¹⁸N in the p1/2–s1/2–d5/2 shell model with a Gaussian force, spin 2

¹⁸N is modelled as one proton and five neutrons outside an inert ¹²C core, in the finite basis of the orbits 0p1/2, 1s1/2 and 0d5/2 at ε = 0, 3.1 and 3.9 MeV. They interact only through the force v exp(−r₁₂²/(0.6 b)²), for oscillator orbitals of length b, with v = −60, −60, 12 and 12 MeV in triplet-even, singlet-even, triplet-odd and singlet-odd states. Bound E, the lowest of the 79 levels with spin I = 2 and either parity.

Bounds are rounded outwards (lower ones down, upper ones up). Gaps come from the printed numbers, and each set of other percentages is rounded to sum to 100%, counting any unlisted rest.

Diagonal elements of the interaction V, in MeV:
p1/2–p1/2, J = 0, 1: −1.18, −1.47
p1/2–s1/2, J = 0, 1: −1.64, −1.05 (T = 0) and 0.15, −0.45 (T = 1)
p1/2–d5/2, J = 2, 3: −1.72, −1.21 (T = 0) and 0.10, −0.86 (T = 1)
s1/2–s1/2, J = 0, 1: −1.68, −1.68
s1/2–d5/2, J = 2, 3: −0.43, −1.19 (T = 0) and −0.68, 0.09 (T = 1)
d5/2–d5/2, J = 0…5: −1.99, −1.05, −0.47, −0.71, −0.23, −1.36
Between J = 0 pairs in p1/2, s1/2, d5/2, V ≈ [−1.18, −0.46, −1.42; −0.46, −1.68, −0.66; −1.42, −0.66, −1.99].

Average over all determinants of protons (p1/2)¹, neutrons (p1/2)² (s1/2)² (d5/2)¹. Pair counts times means of the unrounded V, isospin 0 then 1, are 1.5·(−1.470) + 1.5·(−1.179) for p1/2–p1/2, 1·(−1.197) + 5·(−0.302) for p1/2–s1/2, 0.5·(−1.424) + 2.5·(−0.464) for p1/2–d5/2, 1·(−1.683) for s1/2–s1/2 and 2·(−0.234) for s1/2–d5/2. With Σε = 10.1, this centroid, taken without regard to spin, is −0.60.

H is the sum over 15 pairs of V + (ε₁ + ε₂)/5, whose lowest eigenvalues, with their (J, T), are at least −2.553 (0⁺, 1), −1.790 (1⁺, 0), −1.025 (0⁻, 0) and −0.945 (2⁻, 0). So E ≥ 15·(−2.553) ≥ −38.30. By Yang's bound one pair state holds at most 6·16/(2·20) = 12/5 pairs, so filling the multiplets gives E ≥ (36/5)·(−2.553) + (36/5)·(−1.790) + (3/5)·(−1.025) ≥ −31.89.

Minimizing ⟨H⟩ over two-body density matrices that obey necessary conditions gives a lower bound. Coupled to good angular momentum, the matrix has 30 entries, with ⟨I²⟩ = 6 (which fixes the spin only on average) and ⟨T²⟩ ≥ 6. D, Q and G require ⟨O†O⟩ ≥ 0 for O = aa, a†a† and a†a, and T1 and T2 require ⟨O†O + OO†⟩ ≥ 0 for a†a†a† and a†a†a, in blocks labelled by the rank, parity and isospin of O. Where a row's optimum clearly violates a block not yet imposed, one is named. The last row gives up isospin averaging, to fix exactly Z = 1 valence proton.
conditions | blocks, largest size | E ≥ | gap | violated eigenvalue | time
D | 16, 3 | −28.53 | 797% | G(1⁺, 0): −3.2 | 20 ms
DQ | 32, 3 | −26.48 | 737% | G(1⁺, 0): −2.0 | 30 ms
DG | 36, 3 | −4.50 | 96% | Q(1⁻, 0): −0.034 | 40 ms
DQG | 52, 3 | −4.48 | 95% | T2(1/2⁺, 1/2): −0.19 | 40 ms
+T1 | 75, 8 | −4.36 | 92% | T2(1/2⁺, 1/2): −0.15 | 90 ms
+T2 | 102, 24 | −3.77 | 75% | – | 0.2 s
+sharp Z | 110, 48 | −2.15 | 27% | – | 1 s
From above, diagonalization in the better parity sector (152 states, 40 ms) gives −1.21. So −2.15 ≤ E ≤ −1.21 MeV, with the lower bound from the +sharp Z row, whose own certificate isn't printed. Gaps to that upper bound are shares of 3.43 MeV, the depth of V's lowest eigenvalue.

In the trial state, the DQG certificate's squares make up its gap of 3.27 MeV (G 94%, D 5%, Q 1%). Of its 20 G blocks, these matter most. Listed, from unrounded values, are the lowest eigenvalue at the DQ optimum, the MeV lost if the block is dropped, its squares' value in the trial state, and the main transitions in its leading square.
block | eigenvalue | loss | value | transitions
(1⁺, 0) | −2.00 | 4.4 | 1.54 | 73% p1/2→p1/2, 16% d5/2→d5/2, 11% s1/2→s1/2
(2⁻, 0) | −0.63 | 2.1 | 0.18 | 98% d5/2→p1/2
(3⁻, 0) | −0.63 | 1.5 | 0.37 | 87% d5/2→p1/2, 13% p1/2→d5/2
(1⁻, 0) | −1.97 | 0.67 | 0.09 | 92% s1/2→p1/2, 8% p1/2→s1/2
(3⁺, 0) | −0.62 | 0.63 | 0.49 | 60% d5/2→d5/2, 31% d5/2→s1/2, 9% s1/2→d5/2
(0⁻, 0) | −1.97 | 0.39 | 0.04 | 100% s1/2→p1/2
(0⁺, 1) | −0.21 | 0.046 | 0.27 | 86% p1/2→p1/2, 14% s1/2→s1/2
(2⁺, 0) | −0.62 | 0.023 | 0.08 | 75% d5/2→s1/2, 25% s1/2→d5/2

The orbits' occupations (uncertified), and the number of pairs in the fullest J = 0 isotriplet:
optimum | p1/2 | s1/2 | d5/2 | pairs
DQ | 2.00 | 1.94 | 2.06 | 12.00
DQG | 2.88 | 1.21 | 1.91 | 2.38
+T1 | 2.88 | 1.19 | 1.94 | 2.40
+T2 | 2.98 | 1.27 | 1.75 | 2.21
diagonalization | 2.91 | 1.55 | 1.54 | 1.48

The lowest level of each of these spins, with the same H, has these two lower bounds and upper bound:
I | DQG | +T2, proton number fixed exactly | E ≤
0 | −4.80 | −2.02 | −1.08
1 | −4.70 | −2.49 | −1.04
2 | −4.48 | −2.15 | −1.21
3 | −4.13 | −1.62 | −1.34
4 | −3.43 | −0.72 | 0.18
5 | −2.38 | 0.84 | 0.98
6 | −0.99 | 3.06 | 5.07
These figures can't order I = 0, 1 or 2 against I = 3. Above the I = 3 level, I = 4 lies at 0.62 to 1.80, I = 5 lies at 2.18 to 2.60 and I = 6 lies at 4.40 to 6.69 MeV.